The low levels of Li₂H₅¹⁰⁺ as a piece of the triangular lattice

Nuclei 1–7, of charges 1, 1, 3, 1, 3, 1, 1, are fixed in the xy plane at (0,0), (2,0), (3,1), (4,2), (5,1), (6,0) and (8,0), with x in units of 0.3 and y in units of 0.3√3. An electron in ℝ³, at distances r₁, …, r₇ from them, has H = −½Δ − 1/r₁ − 1/r₂ − 3/r₃ − 1/r₄ − 3/r₅ − 1/r₆ − 1/r₇ in atomic units. Which levels lie below −6.125, and in what order?

Bounds are rounded outwards (lower ones down, upper ones up). Gaps come from the printed bounds.

The point group C₂v makes the sites within {1,7}, {2,6} and {3,5} equivalent. Its 4 symmetry sectors are named here by a function that belongs to each, about the centroid, (s) being the invariant one. The second level of (s) is called 2(s). One s orbital on each of the 7 sites spans 4×(s) and 3×(x), and the 21 p orbitals span 7×(s), 7×(x), 4×(z) and 3×(xz).

The table gives the distances Rᵢⱼ and, from their unrounded values, the potential of the other charges Zⱼ and ⟨H⟩ (rounded up) in each nucleus's own 1s orbital.
site | to 1 | to 2 | to 3 | to 4 | to 5 | to 6 | to 7 | Σ Zⱼ/Rᵢⱼ | 1s energy
1 | 0 | 0.6 | 1.04 | 1.59 | 1.59 | 1.8 | 2.4 | 8.05 | −6.67
2 | 0.6 | 0 | 0.6 | 1.2 | 1.04 | 1.2 | 1.8 | 11.8 | −7.95
3 | 1.04 | 0.6 | 0 | 0.6 | 0.6 | 1.04 | 1.59 | 10.9 | −14.7
4 | 1.59 | 1.2 | 0.6 | 0 | 0.6 | 1.2 | 1.59 | 12.9 | −8.13

By Birman–Schwinger, the levels below −(3.5)²/2 are as many as the eigenvalues above 3.5 of Σ ZᵢPᵢₙ/n, where Zᵢ is site i's charge and Pᵢₙ projects on its shell n of Sturmians (hydrogen orbitals with exponent 3.5) in the inner product of −½Δ + 6.125. Past shell N, replacing 1/n by 0 can only lower that count, and by 1/(N+1) only raise it. The larger count is finite once 11/(N+1) < 3.5, from N = 3 on. Interval arithmetic gives these numbers of levels in each sector, and of states in all:
N | (s) | (x) | (z) | others | states | time
2 | ≥1 | ≥1 | ≥0 | ≥0 | ≥2 | 30 ms
3 | 2–5 | 1–3 | 1 | 0–1 | 4–10 | 50 ms
4 | 3–4 | 1–3 | 1 | 0 | 5–8 | 70 ms
6 | 4 | 2 | 1 | 0 | 7 | 0.2 s
So exactly 7 states, not counting spin, lie below −6.125.

Moving the exponent from 3.5 until a count changes encloses each level E.
level | N=4 (0.3 s) | N=8 (1.8 s) | N=11 (11 s) | functions | last gap/(−E)
1(s) | [−16.7, −15.1] | [−16.32, −16.17] | [−16.291, −16.234] | 1019 | 0.4%
2(s) | [−9.70, −8.65] | [−9.510, −9.455] | [−9.502, −9.488] | 1019 | 0.1%
3(s) | [−8.03, −6.63] | [−7.70, −7.59] | [−7.680, −7.646] | 1019 | 0.4%
4(s) | [−6.73, −5.37] | [−6.392, −6.293] | [−6.374, −6.342] | 1019 | 0.5%
1(x) | [−12.3, −10.2] | [−11.70, −11.47] | [−11.651, −11.567] | 983 | 0.7%
2(x) | [−7.58, −5.55] | [−7.03, −6.82] | [−6.984, −6.918] | 983 | 1%
1(z) | [−8.57, −7.77] | [−8.433, −8.397] | [−8.4283, −8.4205] | 785 | 0.09%
Of 14 pairs of levels in different sectors, these columns order 11, 14 and 14. N = 11 proves 1(s) < 1(x) < 2(s) < 1(z) < 3(s) < 2(x) < 4(s).

The first excitation, to 1(x), costs between 4.58 and 4.73.

With all lengths times 0.5, N = 11 gives 1(s) in [−24.573, −24.547], 1(x) in [−14.281, −14.257], 2(s) in [−12.3832, −12.3738], 1(z) in [−11.0702, −11.0667], 3(s) in [−9.686, −9.663], 2(x) in [−7.019, −7.003] and 4(s) in [−7.0830, −7.0742]. So on the way 2(x) crosses 4(s).